Cutting a C₂₁H₁₅ radical with four hexagons into fragments: lower bounds in the Hubbard model

The molecule is C₂₁H₁₅, with the SMILES [CH2]C(=C)c1cccc2c1ccc1cc3ccccc3cc12. Its 21 carbons, numbered in that order, have one π orbital each, and the 24 bonds are 1–2–3, 4–5–…–21, 2–4, 4–9, 8–21, 12–21 and 14–19. The Hamiltonian is H = −t Σ hᵢⱼ + U Σ nᵢ↑nᵢ↓, where hᵢⱼ = Σσ (c†ᵢσ cⱼσ + h.c.) hops along a bond. Here t = 1 and U = 6, so energies are in units of t.

We bound E₀, the lowest energy of this finite lattice model with 21 π electrons, using interacting pieces of at most six atoms.

Bounds are rounded outwards (lower ones down, upper ones up). Gaps and percentages come from the printed numbers.

From above, the best determinant found gives −7.694 and a matrix-product state of bond dimension 300 gives E₀ ≤ −9.693, with a hopping energy of −18.0. For a lower bound, put xᵢ = nᵢ − 1 and qᵢ = xᵢ²/2. Since Σxᵢ = 0, the on-site terms equal 6Σqᵢ. If H is cut into pieces, E₀ is at least the sum of their lowest eigenvalues, each taken over all electron numbers N and spins S (Anderson's bound).

Start with the stars (an atom and its neighbours). A piece that lies inside a larger one is dropped. Each term is shared equally among those of the 19 pieces that contain it. Like pieces share a row.

piece | how many | N, S | energy ≥
−(h₁₂ + h₂₃) − (1/2)h₂₄ + 6(q₁ + q₃) + 3q₂ + (3/2)q₄ | 1 | 4, 1 | −1.2626
−(1/2)(h₂₄ + h₄₅ + h₄₉) + 3q₂ + (3/2)(q₄ + q₉) + 2q₅ | 1 | 4, 1 | −0.8646
−(1/2)(h₄₅ + h₅₆) + (3/2)q₄ + 2(q₅ + q₆) | 6 | 3, 1/2 | −0.6500
−(1/2)(h₄₉ + h₈₉ + h₉,₁₀) + (3/2)(q₄ + q₈ + q₉) + 2q₁₀ | 3 | 4, 1 | −0.9391
−(1/2)(h₅₆ + h₆₇) + 2(q₅ + q₆ + q₇) | 3 | 3, 1/2 | −0.6181
−(1/2)(h₁₁,₁₂ + h₁₂,₁₃ + h₁₂,₂₁) + 2(q₁₁ + q₁₃) + (3/2)(q₁₂ + q₂₁) | 3 | 4, 1 | −0.9086
−(1/2)(h₁₂,₁₃ + h₁₃,₁₄) + (3/2)(q₁₂ + q₁₄) + 2q₁₃ | 2 | 3, 1/2 | −0.6813

So E₀ ≥ −1.2626 − 0.8646 − 6×0.6500 − 3×0.9391 − 3×0.6181 − 3×0.9086 − 2×0.6813 = −14.7872. The pieces' ground states disagree: ⟨h₇₈⟩ is 0.88 in {7, 8, 9, 21} but 1.17 in {6, 7, 8} (the symmetry-averaged trial state has 0.75), and ⟨q₄⟩ is 0.028 in {1, 2, 3, 4} but 0.134 in {2, 4, 5, 9} (the trial state has 0.076). Moving a little of a term to the piece where it contributes the higher energy raises the sum.

The next table tunes the shares, then adds a free-electron piece that spans the whole graph (its minimum is −Σ|one-electron levels|), and then lets overlapping pieces trade terms Sᵢ·Sⱼ, xᵢxⱼ and longer hops that cancel in the sum. A linking piece is a bond that those rings miss, with its neighbours if that makes at most six.

pieces | how many | atoms in each | equal | tuned | free piece | trades | gap/hopping energy | seconds
bonds | 24 | 2 | −26.16 | −25.92 | −21.46 | −21.46 | 65% | 7.0
stars | 19 | 3–4 | −14.79 | −12.16 | −12.16 | −12.08 | 13% | 7.8
connected triples | 35 | 3 | −16.68 | −14.62 | −14.62 | −14.55 | 27% | 14
hexagons with linking pieces | 5 | 6 | −12.60 | −12.30 | −12.30 | −12.24 | 14% | 21
connected sets of four | 58 | 4 | −16.37 | −11.81 | −11.81 | −11.46 | 9.8% | 150
bonds with all their neighbours | 22 | 4–6 | −14.30 | −11.28 | −11.28 | −10.99 | 7.2% | 110

For the bonds with all their neighbours, the three steps remove 66%, 0% and 6% of the equal shares' gap. The stars end above the hexagons with linking pieces, although the latter have up to six atoms.

Here is a whole certificate on the stars, with the shares from the column “tuned” rounded. A piece's slack is its mean in the trial state less its bound.

piece | copies | N, S | energy ≥ | slack
−(h₁₂ + h₂₃) − 0.6h₂₄ + 6(q₁ + q₂ + q₃) − 0.2q₄ | 1 | 3, 1/2 or 5, 1/2 | −1.127 | 0.051
−0.4h₂₄ − 0.6h₄₅ − 0.5h₄₉ + 6q₄ + 1.1q₅ | 1 | tie, 3 to 5 electrons | −0.699 | 0.176
−0.4(h₄₅ + h₅₆) − 0.1q₄ + 4.3q₅ + 0.6q₆ | 1 | 3, 1/2 | −0.433 | 0.092
−0.5(h₄₉ + h₈₉) − 0.6h₉,₁₀ + 0.3q₄ − 0.1q₈ + 6q₉ + 0.9q₁₀ | 1 | 4, 1 | −0.777 | 0.209
−0.6(h₅₆ + h₆₇) + 0.6q₅ + 4.8q₆ + 0.9q₇ | 1 | 3, 1/2 | −0.720 | 0.137
−0.4h₆₇ − 0.3h₇₈ + 0.6q₆ + 3.9q₇ − 0.1q₈ | 1 | 2, 0 or 4, 0 | −0.381 | 0.092
−0.7h₇₈ − 0.5(h₈₉ + h₈,₂₁) + 1.2q₇ + 6.1q₈ + 0.1q₉ − 0.1q₂₁ | 1 | 3, 1/2 or 5, 1/2 | −0.863 | 0.224
−0.5(h₈,₂₁ + h₁₂,₂₁) − 0.7h₂₀,₂₁ + 0.1q₈ + 1.7q₂₀ + 5.9q₂₁ | 1 | 4, 1 | −0.827 | 0.196
−0.4h₉,₁₀ − 0.5h₁₀,₁₁ − 0.1q₉ + 4.2q₁₀ + 1.1q₁₁ | 1 | 3, 1/2 | −0.500 | 0.092
−0.5h₁₀,₁₁ − 0.4h₁₁,₁₂ + 0.9q₁₀ + 4.4q₁₁ − 0.1q₁₂ | 1 | 3, 1/2 | −0.499 | 0.093
−0.6h₁₁,₁₂ − 0.8h₁₂,₁₃ − 0.5h₁₂,₂₁ + 0.5q₁₁ + 6q₁₂ + 1.7q₁₃ − 0.1q₂₁ | 1 | 3, 1/2 or 5, 1/2 | −0.977 | 0.219
−0.2(h₁₂,₁₃ + h₁₃,₁₄) + 0.1(q₁₂ + q₁₄) + 2.7q₁₃ | 1 | 3, 1/2 | −0.185 | 0.059
−0.8h₁₃,₁₄ − 0.7h₁₄,₁₅ − 0.5h₁₄,₁₉ + 1.6q₁₃ + 6.1q₁₄ + 0.9q₁₅ − 0.1q₁₉ | 1 | 3, 1/2 or 5, 1/2 | −1.034 | 0.239
−0.3h₁₄,₁₅ − 0.4h₁₅,₁₆ − 0.1q₁₄ + 3.8q₁₅ + 0.7q₁₆ | 1 | 2, 0 or 4, 0 | −0.379 | 0.086
−0.5h₁₄,₁₉ − 0.7h₁₈,₁₉ − 0.8h₁₉,₂₀ − 0.1q₁₄ + 0.9q₁₈ + 6.3q₁₉ + 1.5q₂₀ | 1 | 3, 1/2 or 5, 1/2 | −1.022 | 0.239
−0.6h₁₅,₁₆ − 0.5h₁₆,₁₇ + 1.3q₁₅ + 5.4q₁₆ − 0.1q₁₇ | 1 | 3, 1/2 | −0.591 | 0.101
−0.5h₁₆,₁₇ − 0.6h₁₇,₁₈ − 0.1q₁₆ + 5.4q₁₇ + 1.3q₁₈ | 1 | 3, 1/2 | −0.591 | 0.102
−0.4h₁₇,₁₈ − 0.3h₁₈,₁₉ + 0.7q₁₇ + 3.8q₁₈ − 0.1q₁₉ | 1 | 2, 0 or 4, 0 | −0.379 | 0.086
−0.2h₁₉,₂₀ − 0.3h₂₀,₂₁ − 0.1q₁₉ + 2.8q₂₀ + 0.3q₂₁ | 1 | 2, 0 or 4, 0 | −0.306 | 0.105

So E₀ ≥ −1.127 − 0.699 − 0.433 − 0.777 − 0.720 − 0.381 − 0.863 − 0.827 − 0.500 − 0.499 − 0.977 − 0.185 − 1.034 − 0.379 − 1.022 − 0.591 − 0.591 − 0.379 − 0.306 = −12.290. The slacks add up to 2.598, which is this certificate's gap up to rounding, and 9% of that lies in the piece on {13, 14, 15, 19}. The best entry in the table of all the cuts gives −10.99 ≤ E₀ ≤ −9.693.